Solvable potentials from below for a sextic single well

(a) A particle on the line has H = −d²/dx² + V with V = x⁶/2 + x/2 (ħ²/2m = 1). E₀ < E₁ < … are its levels. Bound the first levels from below, each by its own solvable potential, and enclose the spacing E₁ − E₀.
(b) As in (a), with V = x⁶/2 + 4x.
(c) As in (a), with V = x⁶/2 + 9x.

Bounds are rounded outwards (lower ones down, upper ones up). Percentages and bounds on E₁ − E₀ come from the rounded numbers as printed.

(a) By the min–max principle, V ≥ V₀ + C everywhere puts each level at least C above the matching level of V₀. The best V₀ can differ for each n.

Level n = 0. The harmonic potential V₀ = x² + x/2 has levels eₙ = (2n + 1) − 1/16. Since
  V − V₀ + 9/16 = x⁶/2 − x² + 9/16 = (1/2)x²(x² − 1)² + (x² − 3/4)² ≥ 0
min–max gives E₀ ≥ 15/16 − 9/16 = 3/8.

Level n = 1. The harmonic potential V₀ = 49x²/36 + 49x/108 has levels eₙ = (7/6)(2n + 1) − 49/1296. Since
  V − V₀ + 221/216 = x⁶/2 − 49x²/36 + 5x/108 + 221/216 = (x + 1)²[(x − 1)²(x²/2 + 1) + 5/216] + 25x²/216 ≥ 0
min–max gives E₁ ≥ 4487/1296 − 221/216 = 3161/1296.

Level n = 2. The harmonic potential V₀ = 4x² + x/2 has levels eₙ = 2(2n + 1) − 1/64. Since
  V − V₀ + 9/2 = x⁶/2 − 4x² + 9/2 = (1/2)x²(x² − 2)² + 2(x² − 3/2)² ≥ 0
min–max gives E₂ ≥ 639/64 − 9/2 = 351/64.

Upper bounds. The eigenvalues of H on any two-dimensional subspace, its Ritz values, lie above E₀ and E₁ in turn. Take φ = e^(−x²) and the orthogonal χ = xφ. Matrix elements are taken as (g, Hh) = ∫(g′h′ + Vgh). Averaging over the normalized φ², x is Gaussian with mean 0 and variance 1/4, so ⟨x⟩ = 0, ⟨x²⟩ = 1/4, ⟨x³⟩ = 0, ⟨x⁴⟩ = 3/16, ⟨x⁶⟩ = 15/64, ⟨x⁷⟩ = 0 and ⟨x⁸⟩ = 105/256. Then
  (φ, Hφ) = ⟨x⁶/2 + 4x² + x/2⟩ = 15/128 + 1 = 143/128
  (φ, Hχ) = ⟨x⁷/2 + 4x³ + x²/2 − 2x⟩ = 1/8
  (χ, Hχ) = ⟨x⁸/2 + 4x⁴ + x³/2 − 4x² + 1⟩ = 105/512 + 3/4 − 1 + 1 = 489/512
  ‖χ‖² = ⟨x²⟩ = 1/4
The Ritz values solve (E − 143/128)(E − 489/128) = 1/16, so E₀ ≤ 79/32 − √((173/128)² + 1/16) < 1.10 and E₁ ≤ 79/32 + √((173/128)² + 1/16) < 3.85.

So 0.37 ≤ E₀ ≤ 1.10 and 2.43 ≤ E₁ ≤ 3.85, which gives 1.33 ≤ E₁ − E₀ ≤ 3.48. Numerically (not certified) the levels are 0.929, 3.651 and 7.630, so the lower bounds 0.37, 2.43 and 5.48 miss by 21%, 45% and 79% of the first spacing.

(b) Level n = 0. The harmonic potential V₀ = 9x²/4 + 15x/4 has levels eₙ = (3/2)(2n + 1) − 25/16. Since
  V − V₀ + 273/128 = x⁶/2 − 9x²/4 + x/4 + 273/128 = (x + 9/8)²[(1/2)x²(x − 9/8)² + (81/64)(x − 9/8)² + 343/12288] + (3067/24576)(x + 3/4)² ≥ 0
min–max gives E₀ ≥ −1/16 − 273/128 = −281/128.

Level n = 1. With the same comparison to V₀ = 9x²/4 + 15x/4, min–max gives E₁ ≥ 47/16 − 273/128 = 103/128.

Level n = 2. The harmonic potential V₀ = 4x² + 4x has levels eₙ = 2(2n + 1) − 1. Since
  V − V₀ + 9/2 = x⁶/2 − 4x² + 9/2 = (1/2)x²(x² − 2)² + 2(x² − 3/2)² ≥ 0
min–max gives E₂ ≥ 9 − 9/2 = 9/2.

Upper bounds. Take φ = e^(−5(x + 1/2)²/4) and the orthogonal χ = (x + 1/2)φ. Averaging over the normalized φ², x is Gaussian with mean −1/2 and variance 1/5, so ⟨x⟩ = −1/2, ⟨x²⟩ = 9/20, ⟨x³⟩ = −17/40, ⟨x⁴⟩ = 193/400, ⟨x⁶⟩ = 1237/1600, ⟨x⁷⟩ = −3469/3200 and ⟨x⁸⟩ = 51981/32000. Then
  (φ, Hφ) = ⟨x⁶/2 + 25x²/4 + 41x/4 + 25/16⟩ = 1237/3200 + 45/16 − 41/8 + 25/16 = −1163/3200
  (φ, Hχ) = ⟨x⁷/2 + x⁶/4 + 25x³/4 + 107x²/8 + 67x/16 − 15/32⟩ = −3469/6400 + 1237/6400 − 85/32 + 963/160 − 67/32 − 15/32 = 361/800
  (χ, Hχ) = ⟨x⁸/2 + x⁷/2 + x⁶/8 + 25x⁴/4 + 33x³/2 + 67x²/8 − 7x/8 + 9/64⟩ = 51981/64000 − 3469/6400 + 1237/12800 + 193/64 − 561/80 + 603/160 + 7/16 + 9/64 = 11469/16000
  ‖χ‖² = ⟨x² + x + 1/4⟩ = 9/20 − 1/2 + 1/4 = 1/5
The Ritz values solve (E + 1163/3200)(E − 11469/3200) = 130321/128000, so E₀ ≤ 5153/3200 − √((1579/800)² + 130321/128000) < −0.6 and E₁ ≤ 5153/3200 + √((1579/800)² + 130321/128000) < 3.9.

So −2.2 ≤ E₀ ≤ −0.6 and 0.8 ≤ E₁ ≤ 3.9, which gives 1.4 ≤ E₁ − E₀ ≤ 6.1. Numerically (not certified) the levels are −0.78, 3.47 and 7.65, so the lower bounds −2.2, 0.8 and 4.5 miss by 33%, 63% and 74% of the first spacing.

(c) Level n = 0. The harmonic potential V₀ = 4x² + 9x has levels eₙ = 2(2n + 1) − 81/16. Since
  V − V₀ + 9/2 = x⁶/2 − 4x² + 9/2 = (1/2)x²(x² − 2)² + 2(x² − 3/2)² ≥ 0
min–max gives E₀ ≥ −49/16 − 9/2 = −121/16.

Level n = 1. With the same comparison to V₀ = 4x² + 9x, min–max gives E₁ ≥ 15/16 − 9/2 = −57/16.

Level n = 2. The harmonic potential V₀ = 4x² + 8x has levels eₙ = 2(2n + 1) − 4. Since
  V − V₀ + 4345/729 = x⁶/2 − 4x² + x + 4345/729 = (x + 4/3)²[(x − 4/3)²(x²/2 + 16/9) + 1/108] + (79/108)(x + 2/3)² ≥ 0
min–max gives E₂ ≥ 6 − 4345/729 = 29/729.

Upper bounds. Take φ = e^(−3(x + 3/4)²/2) and the orthogonal χ = (x + 3/4)φ. Averaging over the normalized φ², x is Gaussian with mean −3/4 and variance 1/6, so ⟨x⟩ = −3/4, ⟨x²⟩ = 35/48, ⟨x³⟩ = −51/64, ⟨x⁴⟩ = 739/768, ⟨x⁶⟩ = 64201/36864, ⟨x⁷⟩ = −125785/49152 and ⟨x⁸⟩ = 6991451/1769472. Then
  (φ, Hφ) = ⟨x⁶/2 + 9x² + 45x/2 + 81/16⟩ = 64201/73728 + 105/16 − 135/8 + 81/16 = −322871/73728
  (φ, Hχ) = ⟨x⁷/2 + 3x⁶/8 + 9x³ + 117x²/4 + 303x/16 + 99/64⟩ = −125785/98304 + 64201/98304 − 459/64 + 1365/64 − 909/64 + 99/64 = 1789/2048
  (χ, Hχ) = ⟨x⁸/2 + 3x⁷/4 + 9x⁶/32 + 9x⁴ + 36x³ + 303x²/8 + 45x/4 + 121/256⟩ = 6991451/3538944 − 125785/65536 + 64201/131072 + 2217/256 − 459/16 + 3535/128 − 135/16 + 121/256 = 75673/442368
  ‖χ‖² = ⟨x² + 3x/2 + 9/16⟩ = 35/48 − 9/8 + 9/16 = 1/6
The Ritz values solve (E + 322871/73728)(E − 75673/73728) = 9601563/2097152, so E₀ ≤ −123599/73728 − √((8303/3072)² + 9601563/2097152) < −5.1 and E₁ ≤ −123599/73728 + √((8303/3072)² + 9601563/2097152) < 1.8.

So −7.6 ≤ E₀ ≤ −5.1 and −3.6 ≤ E₁ ≤ 1.8, which gives 1.5 ≤ E₁ − E₀ ≤ 9.4. Numerically (not certified) the levels are −5.36, 1.30 and 6.98, so the lower bounds −7.6, −3.6 and 0.03 miss by 34%, 74% and 104% of the first spacing.